A lower bound from overlapping impurity models for a C₁₅H₁₃ anion with two hexagons in the Hubbard model

The neutral parent is C₁₅H₁₃, with the SMILES [CH2]C=C(c1ccccc1)c1ccccc1. Its 15 carbons, numbered in that order, have one π orbital each, and the 16 bonds are 1–2–…–9, 10–11–12–13–14–15, 3–10, 4–9 and 10–15. The Hamiltonian is H = −t Σ hᵢⱼ + U Σ nᵢ↑nᵢ↓, where hᵢⱼ = Σσ (c†ᵢσ cⱼσ + h.c.) hops along a bond. Here t = 1 and U = 3, so energies are in units of t.

We bound E₀, the lowest energy of this finite lattice model with 16 π electrons, by writing H as small impurity models plus free electrons.

Bounds are rounded outwards (lower ones down, upper ones up). Gaps and their percentages come from the printed numbers.

The Hückel levels are ±2.327, ±2, ±1.608, ±1 (four times) and 0, so 16 free electrons close a shell below a gap of 1.000. The best determinant found, which breaks spin symmetry with |n↑ − n↓| up to 0.67, gives −7.270 and a matrix-product state of bond dimension 320 gives E₀ ≤ −9.203. The difference, 1.933, serves as the correlation energy.

Let P be the spin-summed density matrix of free electrons at a temperature τ. For τ = 0.5, the best of seven tried for single atoms, the chemical potential is 0.20 and the occupations, each rounded from its full value, are 1.99, 1.98, 1.95, 1.83 (×4), 1.20, 0.34 (×4), 0.11, 0.05 and 0.03. In P, atom i is tied to just one other orbital, its bath fᵢ ∝ Σ Pᵢⱼcⱼ over j ≠ i. Since 3n↑n↓ = 1.5(n − 1)² + 1.5(n − 1), we take from H, for each atom, the two-orbital piece 1.5(nᵢ − 1)² − vΣσ(c†ᵢσfᵢσ + h.c.) + a(nᵢ − 1) + b(Σσ f†ᵢσfᵢσ − 1), with fᵢ normalized. What remains has no interaction, and the lowest energies of all the parts add up to a lower bound, although the fᵢ overlap. A piece's lowest energy is taken over all electron numbers. Below, fᵢ is row i of 100P, rounded and without its smallest entries, for the first of the equivalent atoms; v, a and b are tuned; and the slack is the piece's mean in the symmetry-averaged trial state less its bound.

atoms | fᵢ ∝ | v | a | b | energy ≥ | slack
1 | 66c₂ − 8c₄ − 8c₁₀ − 5c₃ | 0.41 | −0.64 | −0.23 | −0.3764 | 0.054
2 | 66c₁ + 50c₃ − 7c₅ − 7c₉ − 7c₁₁ − 7c₁₅ + 3c₇ + 3c₁₃ | 0.55 | −0.63 | −0.38 | −0.5880 | 0.062
3 | 50c₂ + 44c₄ + 44c₁₀ − 5c₁ − 5c₆ − 5c₈ − 5c₁₂ − 5c₁₄ − 3c₅ − 3c₉ − 3c₁₁ − 3c₁₅ | 0.64 | −0.9 | −0.45 | −0.7563 | 0.105
4, 10 | 51c₅ + 51c₉ + 44c₃ − 16c₇ − 8c₁ − 6c₁₁ − 6c₁₅ | 0.6 | −0.72 | −0.4 | −0.6763 | 0.093
5, 9, 11, 15 | 58c₆ + 51c₄ − 17c₈ − 7c₂ − 6c₁₀ − 3c₃ − 3c₇ | 0.52 | −0.67 | −0.35 | −0.5465 | 0.081
6, 8, 12, 14 | 58c₅ + 57c₇ − 17c₉ − 5c₃ − 3c₈ | 0.55 | −0.63 | −0.38 | −0.5880 | 0.071
7, 13 | 57c₆ + 57c₈ − 16c₄ + 3c₂ − 3c₅ − 3c₉ | 0.55 | −0.62 | −0.39 | −0.5951 | 0.085

The 15 pieces add up to at least −8.8015. H's one-body matrix less theirs has eigenvalues e = 0.103, 0.407, 0.696, 0.939, 0.975, 0.976 (twice), 0.978, 0.979, 0.982 (twice), 0.985, 1.515, 1.879 and 2.237, and the remainder is Σ e(n − 1) over those orbitals, plus (U/2)(16 − 15) = 1.5. With 16 electrons Σ e(n − 1) is at least −3.510, so E₀ ≥ 1.5 − 3.51 − 8.8015 = −10.8115. The 15 pieces' slacks add up to 1.185, which is 74% of the 1.6085 between this and the upper bound. The pieces take so much hopping that the gap at the Fermi level shrinks from 1.000 to almost nothing in the remainder.

With P unrounded, τ sets how far the baths reach. A piece can also be a bond with its baths (orthogonalized to it and each other), any one-body terms and tuned shares of U. Each bound is found and verified in about 0.2 s for atoms and 0.5 s for bonds, and gaps are shares of the correlation energy.

τ | neighbours' share of Σ Pᵢⱼ², i ≠ j | E₀ ≥ from 15 atoms | gap | E₀ ≥ from 16 bonds | gap
0.1 | 85% | −10.954 | 91% | −10.055 | 44%
0.2 | 88% | −10.880 | 87% | −10.043 | 43%
0.3 | 91% | −10.797 | 82% | −10.047 | 44%
0.5 | 95% | −10.742 | 80% | −9.961 | 39%
0.7 | 98% | −10.770 | 81% | −9.892 | 36%
1 | 99% | −10.871 | 86% | −9.891 | 36%
2 | 99.9% | −11.185 | 103% | −10.084 | 46%

At τ = 1, the 20 connected triples with their baths (up to six orbitals, 27 s) give E₀ ≥ −9.527, a gap of 17%. Without baths, the bounds and gaps are −16.870 (397%) for atoms, −14.261 (262%) for bonds, −11.392 (113%) for triples and −10.417 (63%) for connected sets of four. At best, −9.527 ≤ E₀ ≤ −9.203. At other U, the best of those temperatures give:

U | best determinant | E₀ ≤ | τ | E₀ ≥ from atoms | gap | τ | E₀ ≥ from bonds | gap
0.5 | −17.722 | −17.783 | 0.1 | −17.842 | 97% | 0.1 | −17.809 | 43%
1 | −15.577 | −15.822 | 0.1 | −16.051 | 93% | 0.1 | −15.921 | 40%
2 | −11.293 | −12.271 | 0.3 | −13.114 | 86% | 0.1 | −12.662 | 40%
4 | −4.324 | −6.579 | 0.7 | −8.715 | 95% | 1 | −7.482 | 40%
8 | 3.026 | 0.979 | 2 | −2.342 | 162% | 2 | −0.641 | 79%